Magnetization curves of an Ising model on the maple-leaf lattice, with J₁, J₁′, J₁″, J₂ and J₂′

The infinite maple-leaf lattice consists of the integer points (x, y) with x + 3y not divisible by 7, with metric R² = x² + xy + y². Each site has a spin σ = ±1, and H = Σ J σᵢσⱼ, counting each pair once, with couplings labelled by symmetry class.

class | R² | example | pairs per site
1 | 1 | (1,0) to (2,0) | 1
1′ | 1 | (1,0) to (0,1) | 1
1″ | 1 | (0,1) to (1,1) | 1/2
2 | 3 | (−1,0) to (0,1) | 1
2′ | 3 | (2,0) to (0,1) | 1

Bound the least energy per site E₀ at each magnetization M from 0 to 1, for (J₁, J₁′, J₁″, J₂, J₂′) = (6, 5, 3, 1, 2), (4, 3, 1, 3, 1), (3, −1, 1, 1, 1), (10, 7, 8, −1, 3) and (5, 1, 3, −4, 2).

With spatial averages M = ⟨σ⟩ and C = ⟨σᵢσⱼ⟩, the energy per site is E = J₁C₁ + J₁′C₁′ + (1/2)J₁″C₁″ + J₂C₂ + J₂′C₂′. An inequality that holds in every state of a small cluster can be averaged over all the cluster's symmetry images. That makes it a linear constraint on these moments in any configuration, periodic or not. Below, a, b, c, … are the values on a cluster's sites, in order, and brackets give the classes of their pairs. Coexisting domains of two structures attain the chord between their points (M, E). Kanamori's method proves a chord to be E₀ by writing E minus the chord as a sum of nonnegative terms.

For (6, 5, 3, 1, 2), E = 6C₁ + 5C₁′ + (3/2)C₁″ + C₂ + 2C₂′. A search of periodic cells suggests these structures, with moments (M, C₁, C₁′, C₁″, C₂, C₂′):
I: σ = −1 only where y ≡ 0 mod 2 (12-site cell); (0, −1/3, −1/3, −1/3, −1/3, −1/3); E = −31/6
II: σ = −1 only where 2x − y ≡ 1, 2, 6, 8, 12, 13, 17, 18 mod 21 (18-site cell); (1/9, −1/3, −7/9, 1/9, 5/9, 1/9); E = −89/18
III: σ = −1 only where 2x − y ≡ 1, 6 mod 7 (6-site cell); (1/3, −1/3, −1/3, 1, −1/3, −1/3); E = −19/6
IV: σ = −1 only at (0,−1), (2,−1), (0,1), (2,1), (0,3), (0,5), with periods (6,−2), (2,4) (24-site cell); (1/2, 0, 0, 0, 0, 0); E = 0
V: σ = +1 everywhere; (1, 1, 1, 1, 1, 1); E = 31/2

On the triangle a (1,0), b (−1,1), c (0,1) [ac, bc in class 1′; ab in 2], ⟨(a+b+c)²⟩ = 3 + 4C₁′ + 2C₂ ≥ 1, as the sum is odd, so L₁ = 1 + 2C₁′ + C₂ ≥ 0.
On the triangle a (1,0), b (2,0), c (0,1) [ab in 1; ac in 1′; bc in 2′], (a+b+c)² ≥ 1 gives L₂ = 1 + C₁ + C₁′ + C₂′ ≥ 0.
On (1,0), (0,1), (1,1) [ac in 1; ab in 1′; bc in 1″], (a+b+c)² ≥ 1 gives L₃ = 1 + C₁ + C₁′ + C₁″ ≥ 0.
On (1,0), (2,0), (1,1) [all pairs in class 1], (a+b+c)² ≥ 1 gives L₄ = 1 + 3C₁ ≥ 0.
On the rhombus a (1,0), b (2,0), c (0,1), d (1,1) [ab, ad, bd in 1; ac in 1′; cd in 1″; bc in 2′], ⟨(a+b+c+d−1)²⟩ = 5 − 8M + 6C₁ + 2C₁′ + 2C₁″ + 2C₂′ ≥ 1, so L₅ = 2 − 4M + 3C₁ + C₁′ + C₁″ + C₂′ ≥ 0.
Chord I–II is exact, as E − (2M − 31/6) = L₁ + (3/2)L₂ + L₃ + (2/3)L₄ + (1/2)L₅ ≥ 0.
On (1,0), (0,1) [in class 1′], L₆ = ⟨(1−a)(1−b)⟩ = 1 − 2M + C₁′ ≥ 0.
Chord II–III is exact, as E − (8M − 35/6) = L₁ + (1/2)L₂ + (1/3)L₄ + (3/2)L₅ + L₆ ≥ 0.
On (2,0), (0,1) [in class 2′], L₇ = ⟨(1−a)(1−b)⟩ = 1 − 2M + C₂′ ≥ 0.
On (−1,0), (0,1) [in class 2], L₈ = ⟨(1−a)(1−b)⟩ = 1 − 2M + C₂ ≥ 0.
On (1,0), (2,0) [in class 1], L₉ = ⟨(1−a)(1−b)⟩ = 1 − 2M + C₁ ≥ 0.
Chord III–IV is exact, as E − (19M − 19/2) = (3/2)L₅ + (7/2)L₆ + (1/2)L₇ + L₈ + (3/2)L₉ ≥ 0.
On (0,1), (1,1) [in class 1″], L₁₀ = ⟨(1−a)(1−b)⟩ = 1 − 2M + C₁″ ≥ 0.
Chord IV–V is exact, as E − (31M − 31/2) = 5L₆ + 2L₇ + L₈ + 6L₉ + (3/2)L₁₀ ≥ 0.

So in a field, with energy E − hM, M = 0 for 0 < h < 2, M = 1/9 for 2 < h < 8, M = 1/3 for 8 < h < 19, M = 1/2 for 19 < h < 31 and M = 1 for h > 31. A linear program at fixed M also bounds E₀, starting from the range that the one-site moment leaves each term alone (Fréchet's inequalities). The table gives its bound at the M of I, II, III and IV as larger clusters are admitted, and the worst gap there, relative to the 31/6 by which I beats a random arrangement with the same M, which has E = 0.

M | 0 | 1/9 | 1/3 | 1/2 | gap
each term alone (Fréchet) | −31/2 | −217/18 | −31/6 | 0 | 200%
plus L on ≤ 3 sites | −16/3 | −95/18 | −31/6 | 0 | 39%
plus L on ≤ 4 sites | −31/6 | −89/18 | −19/6 | 0 | 0

For (4, 3, 1, 3, 1), E = 4C₁ + 3C₁′ + (1/2)C₁″ + 3C₂ + C₂′. The candidates are:
I: M = 0, E = −23/6
III: M = 1/3, E = −19/6
IV: M = 1/2, E = 0
V: M = 1, E = 23/2

On (1,−1), (−1,0), (0,1) [all pairs in class 2], (a+b+c)² ≥ 1 gives L₁₁ = 1 + 3C₂ ≥ 0.
Chord I–III is exact, as E − (2M − 23/6) = L₁ + (1/2)L₂ + (2/3)L₄ + (1/2)L₅ + (2/3)L₁₁ ≥ 0.
Chord III–IV is exact, as E − (19M − 19/2) = (1/2)L₅ + (5/2)L₆ + (1/2)L₇ + 3L₈ + (5/2)L₉ ≥ 0.
Chord IV–V is exact, as E − (23M − 23/2) = 3L₆ + L₇ + 3L₈ + 4L₉ + (1/2)L₁₀ ≥ 0.
So M = 0 for 0 < h < 2, M = 1/3 for 2 < h < 19, M = 1/2 for 19 < h < 23 and M = 1 for h > 23. At M = 1/3 the linear program's bound, with Fréchet's inequalities always kept, drops from −19/6 to −23/6 without L₅. No other single L matters there.

For (3, −1, 1, 1, 1), E = 3C₁ − C₁′ + (1/2)C₁″ + C₂ + C₂′. The candidates are:
VI: σ = −1 only where 2x − y ≡ 1, 3, 4, 6, 9, 12 mod 14 (12-site cell); (0, −1/3, 1/3, 1/3, −1/3, −1); E = −5/2
VII: σ = −1 only where 2x − y ≡ 1, 3, 6, 9, 12 mod 14 (12-site cell); (1/6, −1/3, 1/3, 0, −1/3, −2/3); E = −7/3
VIII: σ = −1 only where 2x − y ≡ 1, 6, 9, 12 mod 14 (12-site cell); (1/3, −1/3, 1/3, 1/3, −1/3, −1/3); E = −11/6
IX: σ = −1 only where 3x − 5y ≡ 1, 2, 10, 11, 19, 20, 25, 26, 29, 41, 44, 45 mod 49 (42-site cell); (3/7, −1/7, 3/7, −1/7, −1/7, −1/7); E = −17/14
V: M = 1, E = 9/2

On the sites of L₁, (a+b−c)² ≥ 1 gives L₁₂ = 1 − 2C₁′ + C₂ ≥ 0.
On (2,0), (0,1), (1,1) [ac in 1; bc in 1″; ab in 2′], (a+b+c)² ≥ 1 gives L₁₃ = 1 + C₁ + C₁″ + C₂′ ≥ 0.
Chord VI–VII is exact, as E − (M − 5/2) = (5/6)L₄ + (1/2)L₇ + (1/6)L₁₁ + (1/2)L₁₂ + (1/2)L₁₃ ≥ 0.
Chord VII–VIII is exact, as E − (3M − 17/6) = (1/2)L₄ + (1/2)L₅ + (1/2)L₇ + (1/12)L₁₁ + (3/4)L₁₂ ≥ 0.
Chord VIII–IX is exact, as E − ((13/2)M − 4) = (1/2)L₅ + (1/2)L₇ + (1/4)L₈ + (3/2)L₉ + (3/4)L₁₂ ≥ 0.
Chord IX–V is exact, as E − (10M − 11/2) = L₇ + (1/2)L₈ + 3L₉ + (1/2)L₁₀ + (1/2)L₁₂ ≥ 0.
So M = 0 for 0 < h < 1, M = 1/6 for 1 < h < 3, M = 1/3 for 3 < h < 13/2, M = 3/7 for 13/2 < h < 10 and M = 1 for h > 10. At M = 0 the linear program's bound drops from −5/2 to −7/2 without L₄, −8/3 without L₁₁, −19/6 without L₁₂ and −17/6 without L₁₃. No other single L matters there.

For (10, 7, 8, −1, 3), E = 10C₁ + 7C₁′ + 4C₁″ − C₂ + 3C₂′. The candidates are:
X: σ = −1 only where 2x − y ≡ 1, 2, 5, 6, 10, 11 mod 14 (12-site cell); (0, −1/3, −1, 1/3, 1, 1/3); E = −9
II: M = 1/9, E = −77/9
XI: σ = −1 only where x − y ≡ 0 mod 3 (18-site cell); (1/3, −1/3, −1/3, −1/3, 1, 1); E = −5
IV: M = 1/2, E = 0
XII: σ = −1 only where 2x − y ≡ 1, 6, 10, 18 mod 21 (18-site cell); (5/9, 1/9, 1/9, 1/9, 5/9, 1/9); E = 19/9
XIII: σ = −1 only where x − 4y ≡ 3, 6, 12 mod 21 (18-site cell); (2/3, 1/3, 1/3, 1/3, 1, 1/3); E = 7
V: M = 1, E = 23

On a (1,0), b (0,1), c (1,1), d (2,1), e (0,2), add these lines, whose means follow the arrows:
  −(a + b + c + d) → −4M
  ac + be → 2C₁
  ab + cd → 2C₁′
  bc → C₁″
  −de → −C₂
  ad → C₂′
Over 2⁵ states the least sum is −3, so L₁₄ = 3 − 4M + 2C₁ + 2C₁′ + C₁″ − C₂ + C₂′ ≥ 0.
Chord X–II is exact, as E − (4M − 9) = 2L₂ + 3L₃ + L₄ + L₁₄ ≥ 0.
Chord II–XI is exact, as E − (16M − 31/3) = L₃ + (1/3)L₄ + 2L₅ + 2L₆ + L₁₄ ≥ 0.
On a (1,0), b (2,0), c (0,1), d (1,1), e (2,1), f (0,2), add:
  −2(a + b + c + d + e) → −10M
  ab + ad + bd + cf → 4C₁
  ac + de → 2C₁′
  be + cd → 2C₁″
  −ef → −C₂
  ae + bc → 2C₂′
Over 2⁶ states the least sum is −5, so L₁₅ = 5 − 10M + 4C₁ + 2C₁′ + 2C₁″ − C₂ + 2C₂′ ≥ 0.
Chord XI–IV is exact, as E − (30M − 15) = L₅ + 4L₆ + 3L₉ + L₁₀ + L₁₅ ≥ 0.
Chord IV–XII is exact, as E − (38M − 19) = 5L₆ + L₇ + 6L₉ + 2L₁₀ + L₁₅ ≥ 0.
On (0,1), (2,1), (0,2) [ac in 1; bc in 2; ab in a further class 3′, with R² = 4], (a−b+c)² ≥ 1 gives 1 + C₁ − C₂ − C₃′ ≥ 0. On a (2,−1), b (1,0), c (2,0), d (0,1), e (1,1), f (2,1) [bc, be, ce in 1; ac, bd, ef in 1′; ab, cf, de in 1″; ae, bf, cd in 2′; ad, af, df in 3′], ⟨(a+b+c+d+e+f−3)²⟩ = 15 − 36M + 6C₁ + 6C₁′ + 6C₁″ + 6C₂′ + 6C₃′ ≥ 1, so 7 − 18M + 3C₁ + 3C₁′ + 3C₁″ + 3C₂′ + 3C₃′ ≥ 0. Adding these two with weights 3 and 1 cancels C₃′ and leaves L₁₆ = 10 − 18M + 6C₁ + 3C₁′ + 3C₁″ − 3C₂ + 3C₂′ ≥ 0.
Chord XII–XIII is exact, as E − (44M − 67/3) = 6L₆ + 2L₇ + 8L₉ + 3L₁₀ + (1/3)L₁₆ ≥ 0.
Chord XIII–V is exact, as E − (48M − 25) = 7L₆ + 3L₇ + 10L₉ + 4L₁₀ + (1 − C₂) ≥ 0.
So M = 0 for 0 < h < 4, M = 1/9 for 4 < h < 16, M = 1/3 for 16 < h < 30, M = 1/2 for 30 < h < 38, M = 5/9 for 38 < h < 44, M = 2/3 for 44 < h < 48 and M = 1 for h > 48. At M = 0 the linear program's bound drops from −9 to −89/9 without L₂, −11 without L₃ and −11 without L₄. No other single L matters there.

For (5, 1, 3, −4, 2), E = 5C₁ + C₁′ + (3/2)C₁″ − 4C₂ + 2C₂′. The candidates are:
XIV: σ = −1 only where x − 4y ≡ 1, 3, 4, 5, 6, 12, 16, 17, 20 mod 21 (18-site cell); (0, −1/3, 1/3, 1/3, 1, −1); E = −41/6
XV: σ = −1 only where x − 4y ≡ 1, 4, 5, 16, 17, 20 mod 21 (18-site cell); (1/3, −1/3, 1, −1/3, 1, −1/3); E = −35/6
XIII: M = 2/3, E = −5/6
V: M = 1, E = 11/2

On (0,1), (2,1), (0,2) [ac in 1; bc in 2; ab in 3′], (a−b+c)² ≥ 1 gives 1 + C₁ − C₂ − C₃′ ≥ 0. On a (2,−1), b (1,0), c (2,0), d (0,1), e (1,1), f (2,1) [bc, be, ce in 1; ac, bd, ef in 1′; ab, cf, de in 1″; ae, bf, cd in 2′; ad, af, df in 3′], ⟨(a+b+c+d+e+f−1)²⟩ = 7 − 12M + 6C₁ + 6C₁′ + 6C₁″ + 6C₂′ + 6C₃′ ≥ 1, so 1 − 2M + C₁ + C₁′ + C₁″ + C₂′ + C₃′ ≥ 0. Adding these two cancels C₃′ and leaves L₁₇ = 2 − 2M + 2C₁ + C₁′ + C₁″ − C₂ + C₂′ ≥ 0.
Chord XIV–XV is exact, as E − (3M − 41/6) = (5/6)L₄ + (1/2)L₇ + (1/2)L₁₃ + L₁₇ + 3(1 − C₂) ≥ 0.
Chord XV–XIII is exact, as E − (15M − 65/6) = L₇ + 3L₉ + (1/2)L₁₀ + (1/3)L₁₆ + 3(1 − C₂) ≥ 0.
Chord XIII–V is exact, as E − (19M − 27/2) = L₆ + 2L₇ + 5L₉ + (3/2)L₁₀ + 4(1 − C₂) ≥ 0.
So M = 0 for 0 < h < 3, M = 1/3 for 3 < h < 15, M = 2/3 for 15 < h < 19 and M = 1 for h > 19. At M = 0 the linear program's bound drops from −41/6 to −17/2 without L₄, −43/6 without L₁₃ and −43/6 without L₁₇. No other single L matters there.

The searches whose results were kept took 0.2 s, with candidate clusters and inequalities already listed.